Moment bounds for two spin-3/2 ions joined by a ligand at 100°

The cluster has eight orbitals and 10 electrons, with model parameters in eV:
- ions A and B: orbitals d₁, d₂ and d₃ at ε = −17; U = 8, J = 1
- ligand L: orbitals x and y at ε = −6; U = 3, J = 0.6
Each atom has Σ εᵢnᵢ + U Σ nᵢ↑nᵢ↓, plus Kanamori's (U − 5J/2)nᵢnⱼ − 2J Sᵢ·Sⱼ + J(c†ᵢ↑c†ᵢ↓cⱼ↓cⱼ↑ + h.c.) for each pair of its orbitals. The hopping −t Σσ (c†ᵢσ cⱼσ + h.c.) has t = 0.92 for A(d₁)–L(x); t = −0.92 for B(d₁)–L(x); t = 0.77 for A(d₁)–L(y) and B(d₁)–L(y); t = −0.1 for A(d₁)–B(d₁).

E(S) is this finite model's lowest energy with total spin S, measured from −84 eV, the rounded minimum without hopping. Do high-degree operators on single atoms or bilinears between atoms give the better lower bound?

Bounds are rounded outwards (lower ones down, upper ones up). Gaps and percentages come from the printed numbers, and those marked ≤ are rounded up.

Writing n(s) for n electrons with spin s, the interacting atoms have these lowest energies at and near their fillings:
- A and B: 2(0) at −27; 2(1) at −29; 3(1/2) at −33; 3(3/2) at −36; 4(0) at −31; 4(1) at −33
- L: 2(0) at −9.6; 2(1) at −10.8; 3(1/2) at −12; 4(0) at −12

Without hopping, a lowest state has 3(3/2) on A, 4(0) on L and 3(3/2) on B, at −36 − 12 − 36. With it, numerical eigenvectors give E(0) ≤ −0.8230, E(1) ≤ −0.82431, E(2) ≤ −0.82686 and E(3) ≤ −0.83067. For certified lower bounds we minimize ⟨H⟩ over symmetric moments that make ⟨X†Y⟩ positive semidefinite for X and Y in one list for the whole cluster, in a state annihilated by Σnᵢ − 10, by the total Sᶻ − S and S⁺, and by operators that lead to an impossible sector. The list always has 1, c, c† and the bilinears within each atom.

One route adds the bilinears between atoms, which gives the D, Q and G conditions. The other makes each interacting atom's density matrix positive, and adds the spin-½ parts of its cubic operators c†cc and quintic ones c†c†ccc, with adjoints, in which just one orbital, a hopping one, appears an odd number of times. For example, with A's orbitals numbered in order, the commutator of c₁↑ with that atom's energy is −17c₁↑ + 8n₁↓c₁↑ + 5n₂↑c₁↑ + 6n₂↓c₁↑ − S⁻₂c₁↓ + c†₁↓c₂↓c₂↑ + 5n₃↑c₁↑ + 6n₃↓c₁↑ − S⁻₃c₁↓ + c†₁↓c₃↓c₃↑. Spin dressing adds Sᶻc↑ + S⁻c↓, with an ion's spin and another atom's hopping electron.

constraints | moments for each S | seconds | E(1) ≥ | E(2) ≥ | E(3) ≥ | gap/|E(2)|
atomic density matrices | 249, 249, 249 | 0.9 | −0.979 | −0.968 | −0.8425 | 17%
those + cubic | 489, 489, 489 | 2.4 | −0.8942 | −0.8659 | −0.83068 | 4.7%
those + cubic + quintic | 1769, 1769, 1769 | 88 | −0.8842 | −0.8634 | −0.83068 | 4.4%
DQG | 364, 364, 364 | 1.7 | −0.8268 | −0.82697 | −0.83068 | ≤0.02%
DQG + atomic density matrices | 447, 447, 447 | 3.6 | −0.8266 | −0.82696 | −0.83068 | ≤0.02%
both routes | 1887, 1887, 1887 | 85 | −0.8264 | −0.82692 | −0.83068 | ≤0.01%
both + spin dressing | 2343, 2343, 2343 | 253 | −0.82468 | −0.82691 | −0.83068 | ≤0.01%

For the quintet, which hopping takes down to −0.827 eV, DQG ends within 0.11 meV, while the atomic route leaves 36.54 meV. The trial states put the quintet 3.81 meV above the septet, and the table proves at least 3.76 meV. These are some uncertified optimal moments for S = 2, each rounded on its own, where a hop is Σσ (c†c + h.c.).

mean of | first row | with cubic | DQG | last row | trial state, symmetrized
electrons in A(d₁) | 1.000 | 1.083 | 1.103 | 1.103 | 1.103
electrons in A(d₂) | 1.076 | 1.016 | 1.000 | 1.000 | 1.000
electrons in L(x) | 1.860 | 1.868 | 1.880 | 1.880 | 1.880
electrons in L(y) | 1.836 | 1.900 | 1.914 | 1.915 | 1.915
electrons in B(d₁) | 1.000 | 1.083 | 1.103 | 1.103 | 1.103
electrons in B(d₂) | 1.076 | 1.016 | 1.000 | 1.000 | 1.000
spin squared on A | 3.484 | 3.547 | 3.570 | 3.570 | 3.570
spin squared on B | 3.485 | 3.547 | 3.570 | 3.570 | 3.570
hop A(d₁)–L(x) | 0.456 | 0.479 | 0.461 | 0.461 | 0.461
hop A(d₁)–L(y) | 0.642 | 0.438 | 0.394 | 0.394 | 0.394
hop A(d₁)–B(d₁) | −0.516 | −0.092 | −0.022 | −0.022 | −0.022
hop L(x)–B(d₁) | −0.456 | −0.479 | −0.461 | −0.461 | −0.461
spin product of A and B | −0.679 | −0.658 | −0.703 | −0.703 | −0.703

Scaling every hopping changes the comparison as follows, leaving out S = 3 (within 1 meV throughout).

S | factor | E(S) ≤ | with cubic | gap | DQG | gap
1 | 0.25 | −0.059330 | −0.05994 | 1.0% | −0.059348 | 0.030%
1 | 0.5 | −0.22934 | −0.2364 | 3.1% | −0.22962 | 0.12%
1 | 2 | −2.5751 | −2.976 | 16% | −2.5890 | 0.54%
1 | 4 | −8.3707 | −8.830 | 5.5% | −8.555 | 2.2%
2 | 0.25 | −0.059342 | −0.05983 | 0.82% | −0.059344 | ≤0.01%
2 | 0.5 | −0.22965 | −0.2344 | 2.1% | −0.22967 | ≤0.01%
2 | 2 | −2.58556 | −2.829 | 9.4% | −2.58628 | 0.028%
2 | 4 | −7.7230 | −8.285 | 7.3% | −7.7962 | 0.95%